Free energy of the Ising ferromagnet on the hyperoctagon lattice

The infinite hyperoctagon lattice has sites A, B, C and D in each cell (x,y,z). The bonds are A–B, A–C(1,0,0), A–D(0,0,−1), B–C, B–D, C–D(0,1,0) and their translates, where a bare letter means cell 0. Each site has a spin + or −, and δᵢⱼ is 1 for equal spins and 0 otherwise. The Boltzmann weight has a factor 3^δᵢⱼ for each bond. Up to a shift of the energy's zero, that is H = −ΣJσᵢσⱼ with βJ = 0.549. Z sums these weights on a box of N sites with free boundaries. Bound p = lim (ln Z)/N, which is −βf per site.

Bounds are rounded outwards (lower ones down, upper ones up), and the gaps between them come from the printed numbers.

Give the states +, − independent probabilities (1/19, 18/19) on every site. By Gibbs–Bogoliubov, p is at least any state's entropy plus its mean log weight, here 0.2062 + 1.3504 ln 3, so p ≥ 1.6897.

Order the sites by z, then y, then x, then letter, and write the weight as a product of one factor W per site, which depends on that site and on a few earlier ones, its shield. Summing over the last site turns its W into a number R(shield), and so on backwards, so each site multiplies Z by between min R and max R. Moving a positive factor from some sites in one W to their translates in another leaves p unchanged, and can make R more even. Each site is numbered 0, and its shield 1, 2, … is the first k of its list, but always includes those before the semicolon, with which it interacts.
A: D(0,0,−1); C(0,−1,0), A(−1,0,0), C(1,−1,0), D(1,0,−1), D(1,1,−1), D(0,1,−1), D(−1,0,0), C(2,−1,0), D(−1,1,−1)
B: A; C(0,−1,0), A(−1,0,0), D(0,1,−1), D(−1,0,0), D(−1,1,−1), C(1,−1,0), D(−1,−1,0), C(−1,0,0), D(0,−1,0)
C: B, A(−1,0,0); D(0,1,−1), D(−1,1,−1), C(−1,0,0), D(0,2,−1), D(−1,0,0), D(1,1,−1), A, D(1,2,−1)
D: B, C(0,−1,0); D(−1,0,0), D(−1,−1,0), C(1,−1,0), D(0,−1,0), C, A, D(1,−1,0), D(1,0,−1)
Shield states are listed up to reversing all spins.

With nothing moved, only the sites that interact with site 0 matter.
A: W = 3^δ₀₁, and R = 3 + 1 = 4 always.
B: W = 3^δ₀₁, and R = 3 + 1 = 4 always.
C: W = 3^(δ₀₁ + δ₀₂), so R(++) = 9 + 1 = 10, R(+−) = 2×3 = 6.
D: W = 3^(δ₀₁ + δ₀₂), so R(++) = 9 + 1 = 10, R(+−) = 2×3 = 6.
Hence 4 × 4 × 6 × 6 ≤ e^(4p) ≤ 4 × 4 × 10 × 10, and 1.589 ≤ p ≤ 1.845.

At k = 2, move factors from 1,2 of B to 0,2 of A and 1,2 of D to 0,2 of B.
A: W = 3^δ₀₁ · (5/4)^δ₀₂, so R(++) = 15/4 + 1 = 19/4, R(+−) = 3 + 5/4 = 17/4.
B: W = 3^δ₀₁ · (4/5)^δ₁₂ · (5/3)^δ₀₂, so R(++) = 4 + 4/5 = 24/5, R(+−) = 3 + 5/3 = 14/3.
C: W = 3^(δ₀₁ + δ₀₂), so R(++) = 9 + 1 = 10, R(+−) = 2×3 = 6.
D: W = 3^(δ₀₁ + δ₀₂) · (3/5)^δ₁₂, and R = 27/5 + 3/5 = 6 always.
Hence 17/4 × 14/3 × 6 × 6 ≤ e^(4p) ≤ 19/4 × 24/5 × 10 × 6, and 1.642 ≤ p ≤ 1.806.

At k = 3, move factors from 1,2 of B to 0,2 of A; 1,3 of B to 0,3 of A; 1,2 of C to 0,3 of B; 1,2 of D to 0,2 of B and 2,3 of B to 2,3 of A.
A: W = 3^δ₀₁ · (14/11)^(δ₀₂ + δ₀₃) · (11/10)^δ₂₃, so R(+++) = 294/55 + 11/10 = 709/110, R(++−) = R(+−+) = 42/11 + 14/11 = 56/11, R(+−−) = 33/10 + 98/55 = 559/110.
B: W = 3^δ₀₁ · (11/14)^(δ₁₂ + δ₁₃) · (5/3)^(δ₀₂ + δ₀₃) · (10/11)^δ₂₃, so R(+++) = R(++−) = R(+−+) = 1375/294 + 55/98 = 110/21, R(+−−) = 30/11 + 250/99 = 520/99.
C: W = 3^(δ₀₁ + δ₀₂) · (3/5)^δ₁₂, and R = 27/5 + 3/5 = 6 always.
D: W = 3^(δ₀₁ + δ₀₂) · (3/5)^δ₁₂, and R = 27/5 + 3/5 = 6 always.
Hence 559/110 × 110/21 × 6 × 6 ≤ e^(4p) ≤ 709/110 × 520/99 × 6 × 6, and 1.716 ≤ p ≤ 1.777.

Next, arbitrary moved factors are optimized for each side separately, the lower one by a local search. The upper bound is then the Markov entropy decomposition, which replaces the entropy per site by that of a site given its shield. Gaps are relative to Δ = p − 1.5171, the gain over uniformly random states, which is 0.219 at the midpoint of the best bounds.
k | shield states | p ≥ | p ≤ | gap/Δ | time
1 | 6 | 1.713 | 1.845 | 60% | 0.2 s
2 | 8 | 1.717 | 1.804 | 40% | 0.2 s
3 | 16 | 1.724 | 1.767 | 20% | 0.2 s
4 | 32 | 1.725 | 1.761 | 16% | 0.2 s
6 | 128 | 1.728 | 1.750 | 10% | 0.5 s
8 | 512 | 1.729 | 1.746 | 7.8% | 1 s
10 | 2,048 | 1.730 | 1.743 | 5.9% | 7 s

The Bethe approximation, 1.7329, is not excluded by the bounds. At k = 8, the upper bound is 1.845 with nothing moved, no better with one-site factors and 1.746 with pairs, as with all factors.

The local distribution that attains the k = 10 upper bound has, uncertified, ⟨δᵢⱼ⟩ = 0.793, against 0.900 in the product state. With the weight 3^(δᵢⱼ) changed to w^(δᵢⱼ), w = 12/5 gives p ≤ 1.491 and w = 15/4 gives p ≤ 2.025. As p is convex in ln w, with slope (3/2)⟨δᵢⱼ⟩, chords to p ≥ 1.730 prove 0.71 ≤ ⟨δᵢⱼ⟩ ≤ 0.89, averaged over bonds. For the entropy s = p − (3/2)⟨δᵢⱼ⟩ ln(3) that means 0.26 ≤ s ≤ 0.58, out of ln 2 = 0.693.